Bounds on the magnetization curve of the spin-1 Heisenberg antiferromagnet on a modulated face-centred cubic lattice, J = (1, 1/3)

Spins 1 sit on an infinite face-centred cubic lattice with a periodic pattern of couplings. Its 3D cell has four sites (A1 to A4), and A2(−1,0,−1) is A2 shifted by (−1,0,−1) cells. Each cell's 24 bonds form two symmetry classes:
class 1, J₁ = 1: A1–A2, A1–A2(−1,0,−1), A1–A3, A1–A3(0,1,−1), A1–A4, A1–A4(−1,1,0), A2–A3, A2–A3(1,1,0), A2–A4, A2–A4(0,1,1), A3–A4, A3–A4(−1,0,1) (making separate nets)
class 2, J₂ = 1/3: A1–A2(−1,0,0), A1–A2(0,0,−1), A1–A3(0,1,0), A1–A3(0,0,−1), A1–A4(−1,0,0), A1–A4(0,1,0), A2–A3(1,0,0), A2–A3(0,1,0), A2–A4(0,1,0), A2–A4(0,0,1), A3–A4(−1,0,0), A3–A4(0,0,1) (making a connected net)
H = Σ J Sᵢ·Sⱼ − h Σ Sᶻᵢ counts each bond once, with ħ = 1. Bound the ground-state energy per site e at every h ≥ 0, and the field h* at which all spins become polarized.

Decimal bounds and ranges are rounded outwards (lower ends down, upper ends up). Gaps and the trial energy's size come from the rounded bounds.

Let c₁, c₂ be the mean of ⟨S·S⟩ over each class, and m that of ⟨Sᶻ⟩. Then e = 3c₁ + c₂ − hm. A piece with total spin T has Tᶻ ≤ T, so any rising line under its levels, plotted against T, is an operator inequality in Tᶻ. Averaged over the piece's symmetry copies, it holds for these means in any state. S₁, S₂, … are a piece's spins as listed, and a sum of spins shares its letter with its quantum number.

The bond A1–A2 has levels −2, −1, 1 at T = 0, 1, 2, so c₁ ≥ max[−2, 2m − 2, 4m − 3].
The bond A1–A2(−1,0,0) likewise gives c₂ ≥ max[−2, 2m − 2, 4m − 3].
(a) On the tetrahedron {A1, A2, A3, A4}, T = S₁+S₂+S₃+S₄ gives S₁·S₂ + S₁·S₃ + S₁·S₄ + S₂·S₃ + S₂·S₄ + S₃·S₄ = (1/2)T(T+1) − 4. Its lowest level for each T is −4, −3, −1, 2, 6 at T = 0, 1, 2, 3, 4, and Tᶻ averages to 4m. So
  6c₁ ≥ max[−4, 4m − 4, 8m − 5, 12m − 7, 16m − 10].
(b) The tetrahedron {A1, A3, A2(−1,0,0), A4(−1,0,0)} has the levels of (a), and Tᶻ averages to 4m. So
  2c₁ + 4c₂ ≥ max[−4, 4m − 4, 8m − 5, 12m − 7, 16m − 10].

Minimizing e under these, with c₁ ≤ 1, c₂ ≤ 1 and |m| ≤ 1, gives a broken line:
h | optimal c₁, c₂ | optimal m | e ≥
0 to 8/3 | −2/3, −2/3 | 0 | −8/3
8/3 to 16/3 | −1/2, −1/2 | 1/4 | −2 − (1/4)h
16/3 to 8 | −1/6, −1/6 | 1/2 | −2/3 − (1/2)h
8 to 32/3 | 1/3, 1/3 | 3/4 | 4/3 − (3/4)h
above 32/3 | 1, 1 | 1 | 4 − h
As e is concave in h, and its slope is at least −1, only the corners need proof, each by a positive combination of the inequalities:
  h = 0: e = (5/2)c₁ + (1/2)(c₁ + 2c₂) ≥ −5/3 − 1 = −8/3
  h = 8/3: e = (5/6)(3c₁ − 2m) + (1/2)(c₁ + 2c₂ − 2m) ≥ −5/3 − 1 = −8/3
  h = 16/3: e = (5/6)(3c₁ − 4m) + (1/2)(c₁ + 2c₂ − 4m) ≥ −25/12 − 5/4 = −10/3
  h = 8: e = (5/2)(c₁ − 2m) + (1/2)(c₁ + 2c₂ − 6m) ≥ −35/12 − 7/4 = −14/3
  h = 32/3: e = (5/6)(3c₁ − 8m) + (1/2)(c₁ + 2c₂ − 8m) ≥ −25/6 − 5/2 = −20/3

Trial states give upper bounds. In the cone state the spins have azimuth 0° at A1, 0° at A2, 180° at A3, 180° at A4 in every cell, and one polar angle θ. So e ≤ −(4/3) sin²θ + 4 cos²θ − h cos θ, which is least at cos θ = (3/32)h, up to 1.
State 1 has A1 and A2 down and the rest up: c₁ = −1/3, c₂ = −1/3 and m = 0, so e ≤ −4/3.
State 2 has all spins up: c₁ = 1, c₂ = 1 and m = 1, so e ≤ 4 − h.

The pieces are added one at a time below. Gaps are relative to 1.333, the size of the trial energy at h = 0. The last column is what the inequalities allow once e is at most the trial energy, before that is rounded.
h | e ≥ from bonds | with (a) | with (b) | e ≤ | gap | m over its saturated value
0 | −8.000 | −4.000 | −2.667 | −1.333 (state 1) | 100% | ≤ 0.38
2 | −8.000 | −4.000 | −2.667 | −1.520 (cone) | 86% | ≤ 0.53
4 | −8.000 | −4.000 | −3.000 | −2.083 (cone) | 69% | ≤ 0.65
6 | −8.000 | −4.500 | −3.667 | −3.020 (cone) | 49% | 0.10 to 0.79
8 | −8.000 | −5.500 | −4.667 | −4.333 (cone) | 25% | 0.37 to 0.88
10 | −9.000 | −6.500 | −6.167 | −6.020 (cone) | 11% | 0.67 to 0.97

Above h = 32/3 the lower bound equals the polarized state's energy, so h* ≤ 32/3 < 10.667. The cone is lower than that state up to h = 32/3. So h* = 32/3 exactly.